Testing the correlations of five spins 1/2

Let Cᵢⱼ = 4⟨Sᵢ·Sⱼ⟩, with ħ = 1. Does any state have these values?
  (a) C₁₂ = −0.7, C₁₃ = −0.3, C₁₄ = −1.1, C₁₅ = −0.9, C₂₃ = −1.3, C₂₄ = 0.3, C₂₅ = −1.4, C₃₄ = −1.6, C₃₅ = −0.2, C₄₅ = −1
  (b) C₁₂ = −1.5, C₁₃ = −0.8, C₁₄ = −1.5, C₁₅ = −0.2, C₂₃ = −0.6, C₂₄ = 0.2, C₂₅ = −1.3, C₃₄ = −0.6, C₃₅ = −1.1, C₄₅ = −1.3
  (c) C₁₂ = −0.3, C₁₃ = −0.7, C₁₄ = −0.1, C₁₅ = 0, C₂₃ = −0.3, C₂₄ = −2.4, C₂₅ = −0.6, C₃₄ = −0.3, C₃₅ = −2.1, C₄₅ = 0.1

(a) Each lies in a pair's range, [−3, 1]. The total spin S of a group fixes Σ Sᵢ·Sⱼ over its pairs at [S(S+1) − Σ s(s+1)]/2, and two groups with largest spins a ≥ b have a scalar product of at least −b(a + 1). So sums of C have floors, which the tables test on each group of sites.

For three sites, the sum over all pairs is at least 4·(3/4 − 3·(3/4))/2, at S = 1/2. The sum from each site in turn to the rest, such as C₁₂ + C₁₃, is at least 4·(−1/2)·2.
sites | all pairs ≥ −3 | each site with the rest ≥ −4
1 2 3 | −2.3 | −1, −2, −1.6
1 2 4 | −1.5 | −1.8, −0.4, −0.8
1 2 5 | −3 | −1.6, −2.1, −2.3
1 3 4 | −3 | −1.4, −1.9, −2.7
1 3 5 | −1.4 | −1.2, −0.5, −1.1
1 4 5 | −3 | −2, −2.1, −1.9
2 3 4 | −2.6 | −1, −2.9, −1.3
2 3 5 | −2.9 | −2.7, −1.5, −1.6
2 4 5 | −2.1 | −1.1, −0.7, −2.4
3 4 5 | −2.8 | −1.8, −2.6, −1.2

For four sites, the sum over all pairs is at least 4·(0 − 4·(3/4))/2, at S = 0. The sum from each site in turn to the rest, such as C₁₂ + C₁₃ + C₁₄, is at least 4·(−1/2)·(5/2). The three ways of splitting them into two pairs give sums such as C₁₃ + C₁₄ + C₂₃ + C₂₄, of at least 4·(−1)·2.
sites | all pairs ≥ −6 | each site with the rest ≥ −5 | two against two ≥ −8
1 2 3 4 | −4.7 | −2.1, −1.7, −3.2, −2.4 | −2.4, −4.7, −2.3
1 2 3 5 | −4.8 | −1.9, −3.4, −1.8, −2.5 | −3.9, −3.1, −2.6
1 2 4 5 | −4.8 | −2.7, −1.8, −1.8, −3.3 | −3.1, −2.3, −4.2
1 3 4 5 | −5.1 | −2.3, −2.1, −3.7, −2.1 | −3.8, −3.8, −2.6
2 3 4 5 | −5.2 | −2.4, −3.1, −2.3, −2.6 | −2.9, −5.3, −2.2

For five sites, the sum over all pairs is at least 4·(3/4 − 5·(3/4))/2, at S = 1/2. The sum from each site in turn to the rest, such as C₁₂ + C₁₃ + C₁₄ + C₁₅, is at least 4·(−1/2)·3.
sites | all pairs ≥ −6 | each site with the rest ≥ −6
1 2 3 4 5 | −8.2 | −3, −3.1, −3.4, −3.4, −3.5

So no state has them: C₁₂ + C₁₃ + C₁₄ + C₁₅ + C₂₃ + C₂₄ + C₂₅ + C₃₄ + C₃₅ + C₄₅ = −0.7 − 0.3 − 1.1 − 0.9 − 1.3 + 0.3 − 1.4 − 1.6 − 0.2 − 1 = −8.2 is 37% beyond its floor.

(b) Each lies in a pair's range, [−3, 1].

sites | all pairs ≥ −3 | each site with the rest ≥ −4
1 2 3 | −2.9 | −2.3, −2.1, −1.4
1 2 4 | −2.8 | −3, −1.3, −1.3
1 2 5 | −3 | −1.7, −2.8, −1.5
1 3 4 | −2.9 | −2.3, −1.4, −2.1
1 3 5 | −2.1 | −1, −1.9, −1.3
1 4 5 | −3 | −1.7, −2.8, −1.5
2 3 4 | −1 | −0.4, −1.2, −0.4
2 3 5 | −3 | −1.9, −1.7, −2.4
2 4 5 | −2.4 | −1.1, −1.1, −2.6
3 4 5 | −3 | −1.7, −1.9, −2.4

sites | all pairs ≥ −6 | each site with the rest ≥ −5 | two against two ≥ −8
1 2 3 4 | −4.8 | −3.8, −1.9, −2, −1.9 | −2.7, −4.2, −2.7
1 2 3 5 | −5.5 | −2.5, −3.4, −2.5, −2.6 | −2.9, −3.4, −4.7
1 2 4 5 | −5.6 | −3.2, −2.6, −2.6, −2.8 | −2.8, −2.8, −5.6
1 3 4 5 | −5.5 | −2.5, −2.5, −3.4, −2.6 | −3.4, −2.9, −4.7
2 3 4 5 | −4.7 | −1.7, −2.3, −1.7, −3.7 | −2.8, −3.8, −2.8

sites | all pairs ≥ −6 | each site with the rest ≥ −6
1 2 3 4 5 | −8.7 | −4, −3.2, −3.1, −3.2, −3.9

So no state has them: C₁₂ + C₁₃ + C₁₄ + C₁₅ + C₂₃ + C₂₄ + C₂₅ + C₃₄ + C₃₅ + C₄₅ = −1.5 − 0.8 − 1.5 − 0.2 − 0.6 + 0.2 − 1.3 − 0.6 − 1.1 − 1.3 = −8.7 is 45% beyond its floor.

(c) Each lies in a pair's range, [−3, 1].

sites | all pairs ≥ −3 | each site with the rest ≥ −4
1 2 3 | −1.3 | −1, −0.6, −1
1 2 4 | −2.8 | −0.4, −2.7, −2.5
1 2 5 | −0.9 | −0.3, −0.9, −0.6
1 3 4 | −1.1 | −0.8, −1, −0.4
1 3 5 | −2.8 | −0.7, −2.8, −2.1
1 4 5 | 0 | −0.1, 0, 0.1
2 3 4 | −3 | −2.7, −0.6, −2.7
2 3 5 | −3 | −0.9, −2.4, −2.7
2 4 5 | −2.9 | −3, −2.3, −0.5
3 4 5 | −2.3 | −2.4, −0.2, −2

sites | all pairs ≥ −6 | each site with the rest ≥ −5 | two against two ≥ −8
1 2 3 4 | −4.1 | −1.1, −3, −1.3, −2.8 | −3.5, −1, −3.7
1 2 3 5 | −4 | −1, −1.2, −3.1, −2.7 | −1.6, −2.7, −3.7
1 2 4 5 | −3.3 | −0.4, −3.3, −2.4, −0.5 | −3.1, −2.6, −0.9
1 3 4 5 | −3.1 | −0.8, −3.1, −0.3, −2 | −2.5, −0.9, −2.8
2 3 4 5 | −5.6 | −3.3, −2.7, −2.6, −2.6 | −5.4, −1.1, −4.7

sites | all pairs ≥ −6 | each site with the rest ≥ −6
1 2 3 4 5 | −6.7 | −1.1, −3.6, −3.4, −2.7, −2.6

So no state has them: C₁₂ + C₁₃ + C₁₄ + C₁₅ + C₂₃ + C₂₄ + C₂₅ + C₃₄ + C₃₅ + C₄₅ = −0.3 − 0.7 − 0.1 − 0.3 − 2.4 − 0.6 − 0.3 − 2.1 + 0.1 = −6.7 is 12% beyond its floor.